The one-dimensional soft-Coulomb model of [H–He–H–H]⁺

Four electrons on a continuous line repel by w(r) = 1/√(r² + 1), in atomic units. Fixed nuclei of charges 1, 2, 1 and 1 at x = −4, −2.5, 1.5 and 4 attract each with v(x) = −1/√((x + 4)² + 1) − 2/√((x + 2.5)² + 1) − 1/√((x − 1.5)² + 1) − 1/√((x − 4)² + 1). E is the lowest singlet, and E′ the lowest triplet. Nuclear repulsion is not included.

Bounds, including those on v and orbital energies, are rounded outwards (lower ones down, upper ones up). Gaps come from the printed numbers.

Cutting the line at ±14 with Neumann conditions can only lower E, and v ≥ −0.393 outside. With one, two, three or four electrons out there, their repulsion dropped and the rest bounded as below, the energy is at least −5.617 − 0.393 = −6.010, −4.277 − 2 × 0.393 = −5.063, −2.498 − 3 × 0.393 = −3.677 or −4 × 0.393 = −1.572. So a lower bound for |x| < 14 holds on the whole line, up to −6.010.

At the nuclei, v(−4) = −1 − 2/√3.25 − 1/√31.25 − 1/√65 = −2.412, v(−2.5) = −1/√3.25 − 2 − 1/√17 − 1/√43.25 = −2.949, v(1.5) = −1/√31.25 − 2/√17 − 1 − 1/√7.25 = −2.035 and v(4) = −1/√65 − 2/√43.25 − 1/√7.25 − 1 = −1.800. Inside the cuts, orbitals 1 to 5 have energies of at least −2.498, −1.851, −1.715, −1.437, −1.189. Dropping w gives E ≥ −2 × 2.498 − 2 × 1.851 = −8.698.

A preliminary trial state gives E ≤ −6.39. Bazley's inequality w ≥ P[P(w + c)⁻¹P]⁻¹P − c holds for any projection P and shift c > 0. If P keeps the orbital products with energy under the cutoff −6.39 + 6c, all others stay at or above −6.39, and a finite matrix gives the bound. Projected singly, the pairs in the orbitals (1,1,2,2), even or odd under exchange, would trade means for harmonic means:
pair | number | ⟨w⟩ | 1/⟨1/(w + 0.02)⟩ − 0.02
(1,1) even | 1 | 0.752 | 0.686
(1,2) odd | 3 | 0.443 − 0.061 ≈ 0.382 | 0.317
(1,2) even | 1 | 0.443 + 0.061 ≈ 0.504 | 0.368
(2,2) even | 1 | 0.477 | 0.342
First order is about −8.698 + 0.752 + 3 × 0.382 + 0.504 + 0.477 ≈ −5.819. The cutoff −6.27 keeps 133 singlets and gives −6.419. The best trial state's main configurations in the first eight orbitals have these uncertified weights.
orbitals | energy | in that matrix's lowest state | in the best trial state
(1,1,2,3) | −2 × 2.498 − 1.851 − 1.715 = −8.562 | 0.3814 | 0.3782
(1,1,2,2) | −2 × 2.498 − 2 × 1.851 = −8.698 | 0.2236 | 0.2212
(1,1,2,4) | −2 × 2.498 − 1.851 − 1.437 = −8.284 | 0.1634 | 0.1615
(1,1,3,3) | −2 × 2.498 − 2 × 1.715 = −8.426 | 0.0839 | 0.0840
(1,1,3,4) | −2 × 2.498 − 1.715 − 1.437 = −8.148 | 0.0322 | 0.0320
(1,1,2,5) | −2 × 2.498 − 1.851 − 1.189 = −8.036 | 0.0236 | 0.0233
(1,2,2,3) | −2.498 − 2 × 1.851 − 1.715 = −7.915 | 0.0137 | 0.0135
all others | – | 0.0782 | 0.0863

Rayleigh–Ritz with walls at ±14 gives upper bounds, and gaps are relative to w's effect, 2.29.
c | cutoff | Neumann states | lower | upper | gap | time
0.02 | −6.27 | 133 | −6.419 | −6.401 | 0.79% | 80 ms
0.15 | −5.49 | 359 | −6.4099 | −6.4030 | 0.30% | 0.18 s
0.3 | −4.59 | 960 | −6.4068 | −6.4039 | 0.13% | 0.65 s
So −6.4068 ≤ E ≤ −6.4039. Removing electrons in turn (the least spin is lowest, by Lieb–Mattis) leaves [H–He–H–H]²⁺ in [−5.61539, −5.61441], costing 0.78851 to 0.79239, then [H–He–H–H]³⁺ in [−4.27612, −4.27610], costing 1.33829 to 1.33929, then [H–He–H–H]⁴⁺ in [−2.49720, −2.49719], costing 1.77890 to 1.77893.

The same method encloses the other state.
state | bound without w (inside the cuts) | main orbitals and weight | lower | upper | minus E
lowest triplet | −8.562 | (1,1,2,4), 37% | −6.3047 | −6.3015 | [0.0992, 0.1053]

Moving the four nuclei gives:
spacings | nuclear repulsion | that plus E | E′ − E
0.5, 3, 1.5 | 3.8807 | [−3.5251, −3.5210] | [0.2435, 0.2553]
1, 3.5, 2 | 3.1376 | [−3.7515, −3.7455] | [0.1569, 0.1696]
1.5, 4, 2.5 | 2.572897 | [−3.8340, −3.8310] | [0.0992, 0.1053]
2, 4.5, 3 | 2.1656 | [−3.8239, −3.8198] | [0.0557, 0.0663]
3, 5.5, 4 | 1.6387 | [−3.7298, −3.7230] | [0.0112, 0.0252]
So along this path the total has a local minimum between (1, 3.5, 2) and (2, 4.5, 3).